Testing whether energies add for a cosh-type well in three-dimensional hyperbolic space

(a) A particle in three-dimensional hyperbolic space of curvature −1 has H = −∇² + V with V = 4 cosh²r − 8 sech⁴r (ħ²/2m = 1), where r is the distance from a fixed point. E₀ is its lowest energy. The ground state has no node, so work among radial states. Here ∇²ψ = ψ″ + 2ψ′ coth r, with weight sinh²r. Put y = sech²r ∈ (0, 1], so that y′ = −2y tanh r, tanh²r = 1 − y and V = 4/y − 8y². Let e₁ and e₂ be the corresponding energies with V replaced by V₁ = −8y² and by V₂ = 4/y. Prove or refute the claim E₀ ≥ e₁ + e₂.
(b) As in (a), with V = 4 cosh²r − 20 sech⁴r (which becomes 4/y − 20y²) and V₁ = −20y².

Bounds are rounded outwards (lower ones down, upper ones up). Percentages and bounds on e₁ + e₂ come from the rounded numbers as printed.

(a) Adding the two Hamiltonians counts the kinetic energy twice, so the claim is not automatic. For real W(r), integrating ‖ψ′ + Wψ‖² by parts gives H = A†A + U, with A = d/dr + W and U = V + div W − W², where div W = W′ + 2W coth r. As A†A ≥ 0, H ≥ inf U, and a number lies under U if the difference can be written with no negative term.

For V₁. With W = (a + by) tanh r, U = 2a − a² + (a² − 2ab + a)y + (2ab − b² + 3b − 8)y² + b²y³, and inf U is largest near a = 1.71 and b = 1.19. For W = (17/10 + 6y/5) tanh r,
  div W = 17/5 + 17y/10 + 18y²/5 and W² = 289/100 + 119y/100 − 66y²/25 − 36y³/25
  U = 51/100 + 51y/100 − 44y²/25 + 36y³/25
  U − 12/25 = 3/100 + 51y/100 − 44y²/25 + 36y³/25 = (36/25)y(y − 11/18)² + (3/100 − y/36) ≥ 0
so e₁ ≥ 12/25 = 0.48.

For V₂. With W = a tanh r, U = 4/y + 2a − a² + (a² + a)y, and inf U is largest near a = 3.02. For W = 3 tanh r,
  div W = 6 + 3y and W² = 9 − 9y
  U = 4/y − 3 + 12y
  y(U − 54/5) = 4 − 69y/5 + 12y² = 12(y − 23/40)² + 13/400 ≥ 0
so e₂ ≥ 54/5 = 10.8.

For V. The state ψ = (sech r)^a has ⟨yⁿ⁺¹⟩/⟨yⁿ⟩ = 2(a + n − 1)/(2a + 2n + 1), and kinetic energy 3a²/(2a + 1). So ⟨H⟩ = 3a²/(2a + 1) + 2(2a − 1)/(a − 2) − 32a(a − 1)/((2a + 1)(2a + 3)), which has a minimum near a = 4.57, and a = 5 gives E₀ ≤ 75/11 + 6 − 640/143 = 1193/143 < 8.35.

So E₀ ≤ 8.35 < 11.28 ≤ e₁ + e₂, and the claim is false. Numerically (uncertified) e₁ ≈ 0.531, e₂ ≈ 12.067 and E₀ ≈ 8.201, so the sum is off by 36% of the zero-point energy (12.2).

(b) For V₁. With W = ay tanh r, U = (−a² + 3a − 20)y² + a²y³, and inf U is largest near a = 5.62. For W = 6y tanh r,
  div W = 18y² and W² = 36y² − 36y³
  U = 36y³ − 38y²
  U + 32/5 = 32/5 − 38y² + 36y³ = 36y(y − 2/3)² + 10(y − 4/5)² ≥ 0
so e₁ ≥ −32/5 = −6.4.

For V₂. With W = a tanh r, U = 4/y + 2a − a² + (a² + a)y, and inf U is largest near a = 3.02. For W = 3 tanh r,
  div W = 6 + 3y and W² = 9 − 9y
  U = 4/y − 3 + 12y
  y(U − 75/7) = 4 − 96y/7 + 12y² = 12(y − 4/7)² + 4/49 ≥ 0
so e₂ ≥ 75/7 > 10.71.

For V. The state ψ = (sech r)^a has ⟨yⁿ⁺¹⟩/⟨yⁿ⟩ = 2(a + n − 1)/(2a + 2n + 1), and kinetic energy 3a²/(2a + 1). So ⟨H⟩ = 3a²/(2a + 1) + 2(2a − 1)/(a − 2) − 80a(a − 1)/((2a + 1)(2a + 3)), which has a minimum near a = 5.71, and a = 6 gives E₀ ≤ 108/13 + 11/2 − 160/13 = 3/2 = 1.5.

So E₀ ≤ 1.50 < 4.31 ≤ e₁ + e₂, and the claim is false. Numerically (uncertified) e₁ ≈ −4.459, e₂ ≈ 12.067 and E₀ ≈ 1.474, so the sum is off by 35% of the zero-point energy (17.5).